He₂³⁺ at a bond length of 1 in a spheroidal cavity and in an electric field: a moment bootstrap for the energy, and which identities to add

An electron moves around two fixed nuclei on the z axis: A, of charge 2, at z = −0.5, and B, of charge 2, at z = 0.5. Its distances are a from A and b from B. An electric field of 2.5 is parallel to z. A hard wall confines it to a + b ≤ 4. E is the ground-state energy. In atomic units, without the constant Coulomb energy between A and B,
  H = −∇²/2 + V, with V = −2/a − 2/b + 5z/2.
A large variational calculation gives E ≈ −5.11727 (computed). The task is to prove a lower bound without a basis set.

The configurations are |a − b| ≤ 1 ≤ a + b ≤ 4. Let c = (a² + b² − 1)/(2ab), the cosine of the angle between the directions to A and B. Also z = (a² − b²)/2. The lowest state is unique and has no nodes, so it is a function of a and b. With Δ = ∇²,
  |∇a|² = 1, |∇b|² = 1, ∇a·∇b = c, Δa = 2/a, Δb = 2/b.

Let ψ be the lowest state, ⟨X⟩ the mean of X with weight |ψ|², and g = ∇ ln ψ. For any function f, ⟨f(H − E)⟩ = 0, which after integrating by parts reads
  ⟨f|g|²/2 + f(V − E) − Δf/4⟩ = 0.
For any vector field Y, integrating by parts gives
  ⟨Y·g + div Y/2⟩ = 0,
where div(h∇v) = ∇h·∇v + hΔv. Here Y and ∇f must stay bounded near the charges, have no jumps, and grow at most like a power, so that no boundary term is left. The bootstrap keeps a few of these identities, forgets that they come from a wave function, and allows any probability distribution of the configuration and of g that satisfies them. The bound is the lowest energy of any allowed distribution. An identity that this distribution already satisfies can't improve it alone. One that it violates may not either, if other distributions tie with it. To prove a bound, add the identities with multipliers, so that f and Y become sums. Completing the square in g gives
  ⟨f(V − E) − Δf/4 + div Y/2 − |Y|²/(2f)⟩ ≤ 0, provided that f ≥ 0.
So if the function in these brackets is nowhere negative with E₀ in place of E, then (E − E₀)⟨f⟩ ≥ 0, and E ≥ E₀. “Proved” means that this was verified rigorously for all configurations by Bernstein subdivision. Proved bounds are rounded down, and the gaps and their percentages come from the bounds and E as printed. Limits are for ε → 0⁺, and a vanishing probability can still add to a mean that is large there. The distributions are rounded, so they meet even the kept identities only to within about 3% of their terms.

Each round scans a list of 28 simple identities for single additions, taking each f with its matching Y. It also looks for groups, by adding all the identities up to some degree and, if they gain, dropping the least useful in turn. It sets aside additions that gain too little, are numerically doubtful, or would bring more than 6 new identities or 17 in all. Of the rest it keeps the one with the largest estimate of ln(old gap/new gap)/(n + 1), even if another has a better bound. Here n is the number of identities added, and the gap is to the computed E. Any other additions shown are picked afterwards, and only if their bounds are worse and don't nearly tie. The tests on the distributions also come afterwards, and play no part in the choice.

Start with (1), (2) and (3):
  (1) f = 1: ⟨|g|²⟩/2 − 2⟨1/a⟩ − 2⟨1/b⟩ + 5⟨z⟩/2 − E = 0.
  (2) Y = ∇a: ⟨∇a·g⟩ + ⟨1/a⟩ = 0.
  (3) Y = ∇b: ⟨∇b·g⟩ + ⟨1/b⟩ = 0.
With f = 1 and Y = 2∇a + 2∇b, E ≥ −13 is proved, which leaves a gap of 7.9 to the computed E.
The allowed distribution with the lowest energy is about this one (computed), which no wave function has:
  probability 1 at a = 1.5, b = 2.5 (at the wall, on the axis, on the side of A), with g = −2∇a − 2∇b
  probability 3.6ε at a = 1 + ε, b = ε (at B), with g = −2∇a − 2∇b
  probability 3.3ε at a = ε, b = 1 + ε (at A), with g = −2∇a − 2∇b

Round 1. Some of the candidate identities, tested on this distribution with E = −13:
  (4) Y = b∇b: ⟨b∇b·g⟩ + 3/2 = 0.
    Here the left side is −10.0 + 1.5 ≈ −8.5.
  (5) f = a: ⟨a|g|²⟩/2 − ⟨1/a⟩/2 − 2 − 2⟨a/b⟩ + 5⟨az⟩/2 − E⟨a⟩ = 0.
    Here the left side is 12.0 − 2.0 − 2.0 − 8.4 − 7.5 + 19.5 ≈ 11.6.
  (6) Y = a∇a: ⟨a∇a·g⟩ + 3/2 = 0.
    Here the left side is −6.00 + 1.50 ≈ −4.50.
  (7) Y = a∇b: ⟨a∇b·g⟩ + ⟨a/b⟩ + ⟨c⟩/2 = 0.
    Here the left side is −6.00 + 4.20 + 0.50 ≈ −1.30.
Adding identities to those kept so far would give (computed):
  (4): E ≥ −7.3
  (5), (6) and (7): E ≥ −8.0
Keep (4). With f = 1 and Y = 2∇a + (2.2 − 1.4b)∇b, E ≥ −7.3 is proved, which leaves a gap of 2.2.

Round 2. Some of the candidate identities:
  (8) Y = b²∇a: ⟨b²∇a·g⟩ + ⟨b²/a⟩ + ⟨bc⟩ = 0.
  (9) Y = b∇a: ⟨b∇a·g⟩ + ⟨b/a⟩ + ⟨c⟩/2 = 0.
Adding identities to those kept so far would give (computed):
  (8): E ≥ −6.12
  (5), (6) and (7): E ≥ −6.74
  (9): E ≥ −6.40
Keep (8). With f = 1 and Y = (1.59 + 0.5b²)∇a + (2.6 − 2.5b)∇b, E ≥ −6.15 is proved, which leaves a gap of 1.0.
The allowed distribution with the lowest energy is about this one (computed), which no wave function has:
  probability 0.563 at a = 1.56, b = 2.44 (at the wall, on the side of A), with g = −4.57∇a + 3.5∇b
  probability 0.36 at a = 0.28, b = 0.99 (on the side of A), with g = −2.08∇a − 0.13∇b
  probability 0.077 at a = 1.22, b = 0.22 (on the axis, on the side of B), with g = −1.61∇a − 2.05∇b

Round 3. Some of the candidate identities, tested on this distribution with E = −6.15:
  (9) as above.
    Here the left side is −2.42 + 2.17 + 0.33 ≈ 0.08.
  (7) as above.
    Here the left side is −1.20 + 0.89 + 0.33 ≈ 0.02.
  (10) f = b: ⟨b|g|²⟩/2 − ⟨1/b⟩/2 − 2 − 2⟨b/a⟩ + 5⟨bz⟩/2 − E⟨b⟩ = 0.
    Here the left side is 2.3 − 0.5 − 2.0 − 4.3 − 6.4 + 10.7 ≈ −0.2.
  (5) as above.
    Here the left side is 1.77 − 0.85 − 2.00 − 1.78 − 3.81 + 6.60 ≈ −0.07.
  (6) as above.
    Here the left side is −1.59 + 1.50 ≈ −0.09.
  (11) Y = b²∇b: ⟨b²∇b·g⟩ + 2⟨b⟩ = 0.
    Here the left side is −3.27 + 3.49 ≈ 0.22.
  (12) Y = ab∇a: ⟨ab∇a·g⟩ + 3⟨b⟩/2 + ⟨ac⟩/2 = 0.
    Here the left side is −2.80 + 2.62 + 0.48 ≈ 0.30.
  (13) f = ab: ⟨ab|g|²⟩/2 − ⟨a/b⟩/2 − ⟨b/a⟩/2 − 2⟨a⟩ − 2⟨b⟩ − ⟨c⟩/2 + 5⟨abz⟩/2 − E⟨ab⟩ = 0.
    Here the left side is 2.6 − 0.4 − 1.1 − 2.1 − 3.5 − 0.3 − 9.5 + 13.9 ≈ −0.4.
Adding identities to those kept so far would give (computed):
  (9): no gain (meaning under about 1% of what is left to gain)
  (7): no gain
  (5), (6), (10), (11), (12) and (13): E ≥ −5.61
Keep (5), (6), (10), (11), (12) and (13). Leaving one of them out would give, for example (computed):
  (5), (6), (10), (11) and (12) alone: E ≥ −5.66
  (5), (6), (10), (11) and (13) alone: E ≥ −5.77
With f = 1 − 0.4a − 0.29b + 0.13ab and Y = (1.446 − 0.8a + 0.4ab − 0.156b²)∇a + (1.16 − 1.67b + 0.4b²)∇b, E ≥ −5.63 is proved, which leaves a gap of 0.51.

Round 4. Some of the candidate identities:
  (14) Y = ab∇b: ⟨ab∇b·g⟩ + 3⟨a⟩/2 + ⟨bc⟩/2 = 0.
  (15) Y = b³∇a: ⟨b³∇a·g⟩ + ⟨b³/a⟩ + 3⟨b²c⟩/2 = 0.
  (16) Y = ab²∇a: ⟨ab²∇a·g⟩ + 3⟨b²⟩/2 + ⟨abc⟩ = 0.
  (17) Y = a²∇a: ⟨a²∇a·g⟩ + 2⟨a⟩ = 0.
  (18) Y = ab²∇b: ⟨ab²∇b·g⟩ + 2⟨ab⟩ + ⟨b²c⟩/2 = 0.
Adding identities to those kept so far would give (computed):
  (9): E ≥ −5.58
  (17): E ≥ −5.56
  (7), (14), (15), (16) and (18): E ≥ −5.34
Keep (7), (14), (15), (16) and (18). Leaving one of them out would give, for example (computed):
  (7), (14), (15) and (16) alone: E ≥ −5.49
  (7), (14), (15) and (18) alone: E ≥ −5.41
With f = 1 + 0.342a − 0.016b − 0.32ab and Y = (2.862 − 0.7a + 2.3ab − 1.475b² − ab² + 0.6b³)∇a + (−0.036 + 2.6a − 0.08b − 3.1ab − 0.3b² + ab²)∇b, E ≥ −5.35 is proved, which leaves a gap of 0.23.
One more round was tried, but did not end in a better proved bound.

With 16 identities, the gap is 3.0% of the first one.